Casimir inequalities for the spin-(1, ½, ½) Heisenberg bond-alternating diamond chain

Each cell n ∈ ℤ has spins aₙ, bₙ and cₙ of lengths 1, ½ and ½ (ħ = 1), and

H = Σₙ [4 (aₙ·bₙ + aₙ·cₙ) + 8 (bₙ·aₙ₊₁ + cₙ·aₙ₊₁) + bₙ·cₙ].

Bound the ground-state energy per cell, e, in exact rationals by adding angular momenta.

Bounds and percentage ranges are rounded outwards (lower ends down, upper ends up), but a fraction's decimal after ≈ is rounded to the nearest. The gap and percentages come from the printed bounds.

Averaged over n, let x = ⟨aₙ·bₙ + aₙ·cₙ⟩/2, y = ⟨bₙ·aₙ₊₁ + cₙ·aₙ₊₁⟩/2 and z = ⟨bₙ·cₙ⟩, so that e = 8x + 16y + z. A block here is two groups of spins, with one coupling inside each and one between them. The pairs in a group of total length A add up to [A(A + 1) − Σs(s + 1)]/2, and groups of lengths A ≥ B have a scalar product in [−B(A + 1), AB]. A block's lowest level, averaged over its images under the lattice's symmetries, is a linear inequality on the means, and a linear program combines these.

Single bonds give x ≥ −1, y ≥ −1 and z ≥ −3/4, so e ≥ −8 − 16 − 3/4 = −99/4 = −24.75.

Blocks of three spins:
- b₁·(a₁ + a₂) ≥ −½×(2 + 1), so x + y ≥ −3/2 (the last optimum had −2).
- With b₁ + c₁ of length 0 or 1, a₂·(b₁ + c₁) + 2 b₁·c₁ is at least 0 − 3/2 = −3/2 or −2 + 1/2 = −3/2, so y + z ≥ −3/4 (was −7/4).
Then e = 8(x + y) + 7y + (y + z) ≥ −12 − 7 − 3/4 = −79/4 = −19.75. An optimal point is x = −1/2, y = −1, z = 1/4. Such blocks of four, five or six gain nothing in x, y and z alone.

All two-group blocks of up to six among seven consecutive spins (ordered a₁, b₁, c₁, a₂, …), with 11 unknowns, stay at −79/4.

From above, take products of blocks in which two groups at full length are coupled to their least total spin. The projection theorem gives the moments, and a bond between blocks has their product. Periods of 1, 2 and 3 cells were searched.
- Single spins, repeated every cell: point a₁ up and b₁, c₁ down. Then x = −1/2, y = −1/2 and z = 1/4, so e ≤ −47/4 = −11.75.
- Pairs, repeated every cell: couple a₂ with c₁ to total spin ½, pointing up, so that ⟨c₁·a₂⟩ = −1, ⟨aᶻ₂⟩ = 2/3 and ⟨cᶻ₁⟩ = −1/6; point b₁ down. Then x = (−1/3 − 1/9)/2 = −2/9, y = (−1 − 1/3)/2 = −2/3 and z = 1/12, so e ≤ −445/36 ≈ −12.3611.
- Up to five spins, repeated every cell: couple b₁ + c₁ (spin 1) with a₂ to a singlet, so that, for example, ⟨b₁·a₂⟩ = −1. Then x = 0, y = −1 and z = 1/4, so e ≤ −63/4 = −15.75.

Numerically, weighted clusters of 10 spins certify e ≥ −17.461 (0.4 s for the best cluster tried), and a matrix-product state of bond dimension 32 certifies e ≤ −17.261 (1 s). The gap between the rational bounds −79/4 and −63/4 is 4.00, about 23% of |e| ≈ 17.261. By the numerical bounds, the rational lower bound's own error is 57 to 63% of that gap.

The matrix-product state has x = −0.405, y = −0.892 and z = 0.250 (uncertified). Its excess over −79/4 is the sum of each inequality's slack times its multiplier:

inequality | slack | multiplier | product
x + y ≥ −3/2 | 0.203 | 8 | 1.624
y ≥ −1 | 0.108 | 7 | 0.756
y + z ≥ −3/4 | 0.108 | 1 | 0.108

These products, from the rounded means, add up to 2.488.

With coupling J on the z bonds, e = 8x + 16y + Jz. Other blocks then matter too:
- With b₁ + c₁ of length 0 or 1, (a₁ + a₂)·(b₁ + c₁) + 3 b₁·c₁ is at least 0 − 9/4 = −9/4 or −3 + 3/4 = −9/4, so 2x + 2y + 3z ≥ −9/4.
- With b₁ + c₁ of length 0 or 1, a₁·(b₁ + c₁) + 2 b₁·c₁ is at least 0 − 3/2 = −3/2 or −2 + 1/2 = −3/2, so x + z ≥ −3/4.

J | optimal x, y, z | e ≥
0 to 20 | −1/2, −1, 1/4 | −20 + (1/4)J
20 to 32 | 0, 0, −3/4 | −(3/4)J